Bounds on the charge dispersion of a superconducting island with Josephson energy −30 cos φ + 3 cos 3φ − 4 cos 4φ

A superconducting island has H = 4(n − g)² + V in units of its charging energy e²/2C, with V = −30 cos φ + 3 cos 3φ − 4 cos 4φ. The phase φ has period 2π, and n = −i d/dφ counts Cooper pairs, with no cut-off. The offset charge is g. V has a local minimum of −31.0 at φ = 0; a local minimum of 23.0 at φ = π; local maxima of 28.4 at φ ≈ ±2.51. Bound the charge dispersion, Δ, which is the ground energy at g = ½ minus that at g = 0.

Bounds, including derived ones, are rounded outwards (lower ones down, upper ones up). The relative width of Δ's interval comes from the printed numbers.

Gauging g away makes ψ periodic at g = 0 and antiperiodic at g = ½. Let E₀ be the lowest periodic level, and E₊ and E₋ the lowest even and odd antiperiodic ones, so that Δ = min(E₊, E₋) − E₀. In z = cos φ, V = −32z⁴ + 12z³ + 32z² − 39z − 4. Each of these states has the sign of a known function G, so μₜ = ∫zᵗ Gψ dφ are moments of a positive measure (Handy and Bessis). Write (H − E)Gh = GR, with primes for d/dz. Then ∫GRψ = 0 for h = zᵗ is their recursion, and their Hankel minors are nonnegative.
For E₀, with G = 1 and μ₀ = 1:
  R = (4z² − 4)h″ + 4zh′ + (−32z⁴ + 12z³ + 32z² − 39z − 4 − E)h
  −32μₜ₊₄ + 12μₜ₊₃ + 32μₜ₊₂ − 39μₜ₊₁ + [4(t + 1)(t − 1) − E]μₜ − 4t(t − 1)μₜ₋₂ = 0
  μ₄ = (−4 − E − 39μ₁ + 32μ₂ + 12μ₃)/32
  μ₅ = (−12 − 3E − 117μ₁ − 8Eμ₁ − 216μ₂ + 292μ₃)/256
  μ₆ = (−804 − 73E − 2847μ₁ − 24Eμ₁ + 2168μ₂ − 64Eμ₂ − 852μ₃)/2048
  μ₂μ₄ − μ₃² = (−4μ₂ − Eμ₂ − 39μ₁μ₂ + 32μ₂² + 12μ₂μ₃ − 32μ₃²)/32 ≥ 0
For E₊, with G = cos(φ/2) and μ₀ = 1:
  R = (4z² − 4)h″ + (8z − 4)h′ + (−32z⁴ + 12z³ + 32z² − 39z − 3 − E)h
  −32μₜ₊₄ + 12μₜ₊₃ + 32μₜ₊₂ − 39μₜ₊₁ + [(2t + 3)(2t − 1) − E]μₜ − 4tμₜ₋₁ − 4t(t − 1)μₜ₋₂ = 0
  μ₄ = (−3 − E − 39μ₁ + 32μ₂ + 12μ₃)/32
  μ₅ = (−41 − 3E − 77μ₁ − 8Eμ₁ − 216μ₂ + 292μ₃)/256
  μ₆ = (−827 − 73E − 3239μ₁ − 24Eμ₁ + 2744μ₂ − 64Eμ₂ − 852μ₃)/2048
  μ₂μ₄ − μ₃² = (−3μ₂ − Eμ₂ − 39μ₁μ₂ + 32μ₂² + 12μ₂μ₃ − 32μ₃²)/32 ≥ 0
For E₋, with G = sin(φ/2) and μ₀ = 1:
  R = (4z² − 4)h″ + (8z + 4)h′ + (−32z⁴ + 12z³ + 32z² − 39z − 3 − E)h
  −32μₜ₊₄ + 12μₜ₊₃ + 32μₜ₊₂ − 39μₜ₊₁ + [(2t + 3)(2t − 1) − E]μₜ + 4tμₜ₋₁ − 4t(t − 1)μₜ₋₂ = 0
  μ₄ = (−3 − E − 39μ₁ + 32μ₂ + 12μ₃)/32
  μ₅ = (23 − 3E − 77μ₁ − 8Eμ₁ − 216μ₂ + 292μ₃)/256
  μ₆ = (−635 − 73E − 2215μ₁ − 24Eμ₁ + 2744μ₂ − 64Eμ₂ − 852μ₃)/2048
  μ₂μ₄ − μ₃² = (−3μ₂ − Eμ₂ − 39μ₁μ₂ + 32μ₂² + 12μ₂μ₃ − 32μ₃²)/32 ≥ 0

An h with R > 0 contradicts this, and so excludes E. For G = 1 and E = −20.5,
  h = −z⁴ − z³ − 2z + 0.1
  h′ = −4z³ − 3z² − 2
  h″ = −12z² − 6z
  R = 32z⁸ + 20z⁷ − 44z⁶ + 71z⁵ − 68.7z⁴ − 115.3z³ + 129.2z² − 20.9z + 1.65
R is positive for −1 < z < 1, with minimum 0.22 at z ≈ 0.891. Here h changes sign at z ≈ 0.0499. Kept only where h < 0, so that hR < 0, the test function is a trial state of energy below E, so E₀ < −20.5.
For G = cos(φ/2) and E = −23,
  h = z⁴ + z + 0.8
  h′ = 4z³ + 1
  h″ = 12z²
  R = −32z⁸ + 12z⁷ + 32z⁶ − 71z⁵ + 86.4z⁴ + 25.6z³ − 61.4z² − 3.2z + 12
R is positive for −1 < z < 1, with minimum 0.14 at z ≈ 0.675. As h > 0 too, the local energy E + R/h exceeds E, and E₊ > −23 (Barta).
The table has the best bounds found as more moments are used, each with an exactly checked h. Diagonalization guides the search for E.

moments up to | E₀ | E₊ | E₋ | Δ | seconds
z⁴ | [−31.1, 28.7] | [−30.1, 29.8] | [−30.1, 29.6] | ≤ 60.7 | 0.1
z⁶ | [−25.5, −16.8] | [−24.8, −17.9] | [−15.0, −5.5] | ≤ 7.6 | 0.1
z⁸ | [−23.0, −20.9] | [−22.7, −21.2] | [−10.2, −6.7] | ≤ 1.8 | 0.1
z¹⁰ | [−22.22, −22.01] | [−22.18, −22.05] | [−8.25, −7.97] | ≤ 0.17 | 0.2
z¹² | [−22.132, −22.108] | [−22.127, −22.113] | [−8.111, −8.074] | ≤ 0.019 | 0.2
z¹⁶ | [−22.12054, −22.12043] | [−22.120472, −22.120419] | [−8.08970, −8.08956] | ≤ 0.000121 | 0.3
z²⁰ | [−22.12048788, −22.12048764] | [−22.12044735, −22.12044723] | [−8.08962530, −8.08962504] | [0.00004029, 0.00004065] | 0.4
z²⁴ | [−22.1204877597, −22.1204877592] | [−22.1204472901, −22.1204472894] | [−8.0896251614, −8.0896251609] | [0.0000404691, 0.0000404703] | 0.4

The last interval for Δ has a width of 3.0×10⁻⁵ times its midpoint. At g = ½ the ground state is even about φ = 0 in this gauge, and the first excitation energy lies in [14.0308221280, 14.0308221292].

The same method gives Δ as the capacitance is scaled, with V and the unit of energy kept. The factors 2 and 3 were not tried, as diagonalization gives too small a Δ there.

factor | Δ
0.5 | [0.004076408, 0.004076474]
1 | [0.0000404691, 0.0000404703]